Positive operators on three qubits: is (A + B)² ≥ A²?

X, Y, Z are Pauli matrices, and a string is a product of them. Show that A and B are nonnegative, and decide whether (A + B)² ≥ A², as it would be for numbers.
  (a) A = 8 + X₁ − 3Z₁X₂ + 3Y₁Y₂; B = 4 − Z₁ + 2Z₂ − X₃
  (b) A = 4 + X₁ − Z₁X₂ + 2Y₁Y₂; B = 5 + 3Z₁ + Z₂ + X₃
  (c) A = 7 − X₁ − 4Z₁X₂ + Y₁Y₂; B = 6 + Z₁ + 4Z₂ − X₃

Bounds are rounded outwards (lower ones down, upper ones up).

(a) A sum Σ aP of mutually anticommuting strings squares to Σ a², so it is at least −√(Σ a²). Splitting the terms into such groups,
  X₁ − 3Z₁X₂ ≥ −√(1 + 9) = −√10
  3Y₁Y₂ ≥ −3
and A ≥ 5 − √10 ≥ 1.83. Likewise
  −Z₁ + 2Z₂ − X₃ ≥ −4 (term by term)
and B ≥ 0. If A and B commuted, that would settle it. But AB − BA = 2iY₁ + 12iZ₁Y₂ − 6iX₁Y₂ + 12iY₁X₂.

Anticommuting pairs drop out of the symmetric product: AB + BA = 64 + 4X₁Z₂ − 2X₁X₃ + 8X₁ + 6X₂ + 6Z₁X₂X₃ − 24Z₁X₂ − 6Y₁Y₂X₃ + 24Y₁Y₂ − 16Z₁ + 32Z₂ − 16X₃, and B² = 22 − 4Z₁Z₂ + 2Z₁X₃ − 8Z₁ − 4Z₂X₃ + 16Z₂ − 8X₃. The question is whether M = (A + B)² − A² = AB + BA + B² = 86 + 2H is nonnegative, where H = 2X₁Z₂ − X₁X₃ + 4X₁ + 3X₂ + 3Z₁X₂X₃ − 12Z₁X₂ − 3Y₁Y₂X₃ + 12Y₁Y₂ − 12Z₁ + 24Z₂ − 12X₃ − 2Z₁Z₂ + Z₁X₃ − 2Z₂X₃.

Take these blocks side by side (unnormalized, with Z = 1 on ↑):
  |↑↑⟩ + 5|↑↓⟩ − |↓↑⟩ + |↓↓⟩ on sites 1 and 2, with ⟨X₁⟩ = ⟨X₂⟩ = 2/7, ⟨Z₁⟩ = 6/7, ⟨Z₂⟩ = ⟨Z₁Z₂⟩ = −6/7, ⟨X₁Z₂⟩ = ⟨Y₁Y₂⟩ = −3/7, ⟨Z₁X₂⟩ = 3/7
  |↑⟩ + |↓⟩ on site 3, with ⟨X₃⟩ = 1
A term's mean is the product of its parts' means in the blocks. This gives ⟨H⟩ = 2·(−3/7) − 2/7 + 4·(2/7) + 3·(2/7) + 3·(3/7) − 12·(3/7) − 3·(−3/7) + 12·(−3/7) − 12·(6/7) + 24·(−6/7) − 12 − 2·(−6/7) + 6/7 − 2·(−6/7) = −318/7 ≤ −45.4285. Then ⟨M⟩ = 86 + 2·(−318/7) = −34/7 ≤ −4.8571, so the inequality is false. M's least eigenvalue (uncertified) is about −5.034.

(b) Grouping the terms,
  X₁ + 2Y₁Y₂ ≥ −√(1 + 4) = −√5
  −Z₁X₂ ≥ −1
and A ≥ 3 − √5 ≥ 0.76. Likewise
  3Z₁ + Z₂ + X₃ ≥ −5 (term by term)
and B ≥ 0. But AB − BA = −6iY₁ + 2iZ₁Y₂ + 12iX₁Y₂ + 4iY₁X₂.

Now AB + BA = 40 + 2X₁Z₂ + 2X₁X₃ + 10X₁ − 6X₂ − 2Z₁X₂X₃ − 10Z₁X₂ + 4Y₁Y₂X₃ + 20Y₁Y₂ + 24Z₁ + 8Z₂ + 8X₃, and B² = 36 + 6Z₁Z₂ + 6Z₁X₃ + 30Z₁ + 2Z₂X₃ + 10Z₂ + 10X₃. The question is whether M = AB + BA + B² = 76 + 2H is nonnegative, where H = X₁Z₂ + X₁X₃ + 5X₁ − 3X₂ − Z₁X₂X₃ − 5Z₁X₂ + 2Y₁Y₂X₃ + 10Y₁Y₂ + 27Z₁ + 9Z₂ + 9X₃ + 3Z₁Z₂ + 3Z₁X₃ + Z₂X₃.

Take these blocks side by side:
  |↑↑⟩ − |↓↑⟩ + 7|↓↓⟩ on sites 1 and 2, with ⟨X₁⟩ = ⟨X₁Z₂⟩ = −2/51, ⟨Z₁⟩ = −49/51, ⟨X₂⟩ = ⟨Y₁Y₂⟩ = −14/51, ⟨Z₂⟩ = −47/51, ⟨Z₁X₂⟩ = 14/51, ⟨Z₁Z₂⟩ = 49/51
  |↑⟩ − |↓⟩ on site 3, with ⟨X₃⟩ = −1
This gives ⟨H⟩ = −2/51 + (−2/51)·(−1) + 5·(−2/51) − 3·(−14/51) − (14/51)·(−1) − 5·(14/51) + 2·(−14/51)·(−1) + 10·(−14/51) + 27·(−49/51) + 9·(−47/51) + 9·(−1) + 3·(49/51) + 3·(−49/51)·(−1) + (−47/51)·(−1) = −2000/51 ≤ −39.2156. Then ⟨M⟩ = 76 + 2·(−2000/51) = −124/51 ≤ −2.4313, so the inequality is false. M's least eigenvalue is about −2.484.

(c) Grouping the terms,
  −X₁ − 4Z₁X₂ ≥ −√(1 + 16) = −√17
  Y₁Y₂ ≥ −1
and A ≥ 6 − √17 ≥ 1.87. Likewise
  Z₁ + 4Z₂ − X₃ ≥ −6 (term by term)
and B ≥ 0. But AB − BA = 2iY₁ + 32iZ₁Y₂ + 2iX₁Y₂ + 8iY₁X₂.

Now AB + BA = 84 − 8X₁Z₂ + 2X₁X₃ − 12X₁ − 8X₂ + 8Z₁X₂X₃ − 48Z₁X₂ − 2Y₁Y₂X₃ + 12Y₁Y₂ + 14Z₁ + 56Z₂ − 14X₃, and B² = 54 + 8Z₁Z₂ − 2Z₁X₃ + 12Z₁ − 8Z₂X₃ + 48Z₂ − 12X₃. The question is whether M = AB + BA + B² = 138 + 2H is nonnegative, where H = −4X₁Z₂ + X₁X₃ − 6X₁ − 4X₂ + 4Z₁X₂X₃ − 24Z₁X₂ − Y₁Y₂X₃ + 6Y₁Y₂ + 13Z₁ + 52Z₂ − 13X₃ + 4Z₁Z₂ − Z₁X₃ − 4Z₂X₃.

Take these blocks side by side:
  |↑↓⟩ − |↓↑⟩ + 6|↓↓⟩ on sites 1 and 2, with ⟨X₁⟩ = ⟨Z₁X₂⟩ = 6/19, ⟨Z₁⟩ = ⟨Z₂⟩ = −18/19, ⟨X₂⟩ = ⟨X₁Z₂⟩ = −6/19, ⟨Y₁Y₂⟩ = −1/19, ⟨Z₁Z₂⟩ = 17/19
  |↑⟩ + |↓⟩ on site 3, with ⟨X₃⟩ = 1
This gives ⟨H⟩ = −4·(−6/19) + 6/19 − 6·(6/19) − 4·(−6/19) + 4·(6/19) − 24·(6/19) + 1/19 + 6·(−1/19) + 13·(−18/19) + 52·(−18/19) − 13 + 4·(17/19) + 18/19 − 4·(−18/19) = −1366/19 ≤ −71.8947. Then ⟨M⟩ = 138 + 2·(−1366/19) = −110/19 ≤ −5.7894, so the inequality is false. M's least eigenvalue is about −6.679.